How much frustration a ferromagnet on the floret pentagonal lattice survives, J = (−1, J₂, −1)

Spins 1/2 sit on the infinite floret pentagonal lattice (the dual of the tiling 3⁴.6). Its 2D cell has nine sites (A, B1 to B6, C1, C2), and B2(0,−1) is B2 shifted by (0,−1) cells. Each cell's 15 bonds form three symmetry classes:
class 1, J₁ = −1: A–B1, A–B2(0,−1), A–B3, A–B4, A–B5(1,0), A–B6 (making six-arm stars)
class 2, J₂ > 0: B1–B2, B3–B4(−1,−1), B5–B6 (making dimers)
class 3, J₃ = −1: B1–C1, B2–C2, B3–C1(0,−1), B4–C2, B5–C1, B6–C2(−1,−1) (making three-arm stars)
H = Σ J Sᵢ·Sⱼ counts each bond once, with ħ = 1. Bound J₂*, the largest J₂ at which the fully polarized state is a ground state.

Bounds are rounded outwards (lower ones down, upper ones up), and a tiny safety margin can shift even round values. Gaps and percentages come from the printed bounds.

Let p₁, p₂, p₃ average the singlet projector Π = 1/4 − S·S by class. A cell's energy exceeds the polarized state's by 6p₁ − 3J₂p₂ + 6p₃. Three spins obey aΠ₁₂ + bΠ₂₃ ≥ Π₁₃/(1/a + 1/b) for a, b > 0, like conductances in series. The path B1–C1–B3(0,1)–A(0,1)–B2 spans a class-2 bond. Sharing each ferromagnetic coupling among that path's symmetry copies gives 1 to each of its two class-1 bonds and 1 to each of its two class-3 bonds. So J₂* ≥ 1/(2 × 1 + 2 × 1) = 1/4.

To test a magnon, tilt the spins by small angles proportional to u = −1, −2, 2, 0, 0, −1, −1, −1, 1 on A, B1, B2, B3, B4, B5, B6, C1, C2, changing sign with each step along the second axis. A bond's Π is then proportional to (Δu)², and by class Σ(Δu)² is 4 × 1² = 4, 16 and 4 × 1² = 4. So J₂* ≤ (4 + 4)/16 = 1/2 = 0.5.

Each of these optimized states lies below the polarized one for J₂ over its entry, by interval arithmetic.
state | J₂* ≤
two magnons over 3000 nearby relative positions, with Bloch phases (0°, 0°) per cell | 0.489
three magnons over 9000 nearby relative positions, with Bloch phases (0°, 0°) per cell | 0.499
18 unentangled spins, repeated by (1,2) (1,0), with p₂ = 0.12 | 0.531
one 16-site and one 11-site cluster, repeated by (1,2) (1,−1), with p₂ = 0.68 | 0.497
one 16-site and one 11-site cluster joined by three 4-site and four 3-site gates, repeated by (1,2) (1,−1), with p₂ = 0.71 | 0.480
A search for compact bound states of four magnons found none that beats one magnon.

Spread the coefficients of 6p₁ − 3J₂p₂ + 6p₃ over a cluster to make an operator W, perhaps with added terms whose weights cancel over equivalent places. If W ≥ 0, then summing its symmetry copies shows that no state lies below the polarized one, so J₂* ≥ J₂. Here are six of 50 clusters tried with tuned weights, each the best trade-off of bound and simplicity in its size range, except V, picked as a weaker contrast:
I, B1 with its three neighbours and two further sites: B1, C1, B2, A, C2, B4
II, a class-2 bond with its four neighbours and two further sites: B1, B2, C1, C2, A, A(0,1), B4, B3(0,1)
III, B1 with its three neighbours and seven further sites: B1, C1, B2, A, B5, B6, C2, B4, B3(0,1), A(0,1), B2(0,−1)
IV, a class-3 bond with its four neighbours and seven further sites: B1, C1, B3(0,1), B5, B2, A, B6, C2, B4, A(0,1), B4(−1,0), A(−1,0), B5(1,0)
V, C1 with its three neighbours and nine further sites: C1, B1, B5, B3(0,1), B2, B6, B4(−1,0), A, A(−1,0), A(0,1), C2, C2(−1,0), C2(−1,−1)
VI, a class-2 bond with its four neighbours and eight further sites: B1, B2, C1, C2, A, A(0,1), B4, B3(0,1), B5, B6(1,1), B6, B5(1,1), B5(1,0), B6(0,1)
The table has the best J₂ at which a search by Newton's method certified each, to 0.001, with the number of free weights in brackets.
cluster | sites | equal weights | tuned weights | added pair terms | added four-site terms | gap relative to 0.480 | seconds
I | 6 | 0.199 | 0.249 (3) | 0.333 (5) | none free | 31% | 0.4
II | 8 | 0.249 | 0.249 (2) | 0.340 (3) | none free | 29% | 0.7
III | 11 | 0.207 | 0.303 (10) | 0.370 (28) | not run | 23% | 10
IV | 13 | 0.193 | 0.312 (13) | 0.392 (48) | not run | 18% | 59
V | 13 | 0.199 | 0.285 (2) | 0.396 (6) | not run | 18% | 13
VI | 14 | 0.213 | 0.326 (6) | 0.384 (19) | not run | 20% | 20

At J₂ = 0.32, number the sites of VI from 1 to 14 and share out these weights evenly:
Π, class 1, total 6: 2.6 over 1–5, 2–6; 1.72 over 5–7, 6–8; 1.64 over 5–11, 6–12; 0.04 over 5–13, 6–14
Π, class 2, total −0.96: −0.48 over 1–2; −0.48 over 9–11, 10–12
Π, class 3, total 6: 2.66 over 1–3, 2–4; 1.71 over 3–8, 4–7; 1.63 over 3–9, 4–10
Interval Cholesky factorization proves W ≥ 0.0064 outside the polarized multiplet, where it vanishes, so J₂* ≥ 0.32. The table's 0.326 comes from a separate certificate at that J₂, with the weights tuned to seven decimals.

The best lower bound is the table's entry for V with added pair terms, whose certificate isn't printed. So 0.396 ≤ J₂* ≤ 0.480. Cluster V closes 63% of the distance from 0.25 to 0.480. The softest single magnon found would put the threshold at 0.500, which the state of one 16-site and one 11-site cluster joined by three 4-site and four 3-site gates proves too high by at least 0.020.